A particle in a convex hexagon

The vertices are A(0, 0), B(5, 1), C(5, 3), D(3, 4), E(2, 4) and F(0, 1). Bound the lowest eigenvalue λ of the continuum −∇² with hard walls.

Bounds are rounded outwards (lower ones down, upper ones up), and mean energies are rounded up. Gaps and errors come from the printed bounds.

Each side has a linear function d that vanishes on it, and a point's distance from it is d/|∇d|.

side | function | length | value at (3, 2) | length/distance
AB | d₁ = 5y − x | √26 | 7 | 26/7
BC | d₂ = 5 − x | 2 | 2 | 1
CD | d₃ = 11 − x − 2y | √5 | 4 | 5/4
DE | d₄ = 4 − y | 1 | 2 | 1/2
EF | d₅ = 3x + 2 − 2y | √13 | 7 | 13/7
FA | d₆ = x | 1 | 3 | 1/3

The area is S = 13.5, the perimeter P = 14.941, and the last column adds up to Q = 8.6548. As 8d₁ + 13d₃ + 7d₅ = 157, the inradius is R ≤ 157/(8√26 + 13√5 + 7√13) ≤ 1.651. With j = 2.4048255… the first zero of J₀, the classical inequalities for convex regions give:

name | inequality | bound
Hersch | λ ≥ (π/2R)² | 0.9052
Makai | λ ≥ (πP/4S)² | 0.7555
Faber–Krahn | λ ≥ πj²/S | 1.345
Pólya–Szegő | λ ≤ j²Q/2S | 1.854
Pólya | λ ≤ (πP/2S)² | 3.023

Next, |∇ψ|² = (8/9)(∂yψ)² + (1/18)(3∂xψ − ∂yψ)² + (1/18)(3∂xψ + ∂yψ)². The longest chords in these directions are (18/5)×(0, 1) (between E and (2, 2/5)), (15/11)×(3, −1) (between B and (10/11, 26/11)) and (5/3)×(3, 1) (between F and (5, 8/3)). On a chord t×v, the squared derivative along v costs at least π²/t², so λ ≥ π²(50/729 + 121/4050 + 1/50) ≥ 1.169.

Barta's bound is the infimum of −∇²φ/φ for a positive φ. With φ = d₁^0.9 d₂^0.5 d₃^0.8 d₅ that ratio is

2.34/d₁² + 0.25/d₂² + 0.8/d₃² − 0.9/(d₁d₂) + 12.96/(d₁d₃) + 23.4/(d₁d₅) − 0.8/(d₂d₃) + 3/(d₂d₅) − 1.6/(d₃d₅).

Exact Bernstein coefficients on 8 triangles show it to be at least 1.01. At (2.9, 2.5), where d = (9.6, 2.1, 3.1, 1.5, 5.7, 2.9), it is 1.021. This bound is below Faber–Krahn's.

Crouzeix–Raviart elements prove λ₂ ≥ 3.23, so Temple's bound is mean − variance/(3.23 − mean). The trial states are d₁d₂d₃d₄d₅d₆ times a polynomial. The mean energy and variance below belong to the polynomial that is best for Temple, and Rayleigh's upper bound has its own.

degree | terms | mean | variance | Temple | Rayleigh | gap/Rayleigh | time
0 | 1 | 2.200 | 4.48 | no bound | 2.200 | – | 6 ms
1 | 3 | 1.739 | 0.702 | 1.268 | 1.702 | 25% | 7 ms
2 | 6 | 1.716 | 0.613 | 1.311 | 1.637 | 20% | 9 ms
4 | 15 | 1.798 | 0.5615 | 1.405 | 1.606 | 13% | 10 ms
6 | 28 | 1.778 | 0.484 | 1.444 | 1.598 | 9.6% | 20 ms
8 | 45 | 1.7624 | 0.4294 | 1.469 | 1.5953 | 7.9% | 40 ms

Lehmann–Goerisch with 771 quintic finite-element functions gives 1.593657 ≤ λ ≤ 1.593660. Measured from the latter, Temple's error at degree 8 is about 76 times Rayleigh's. At D, with 153.4°, ψ grows as r^1.17, but these polynomials as r².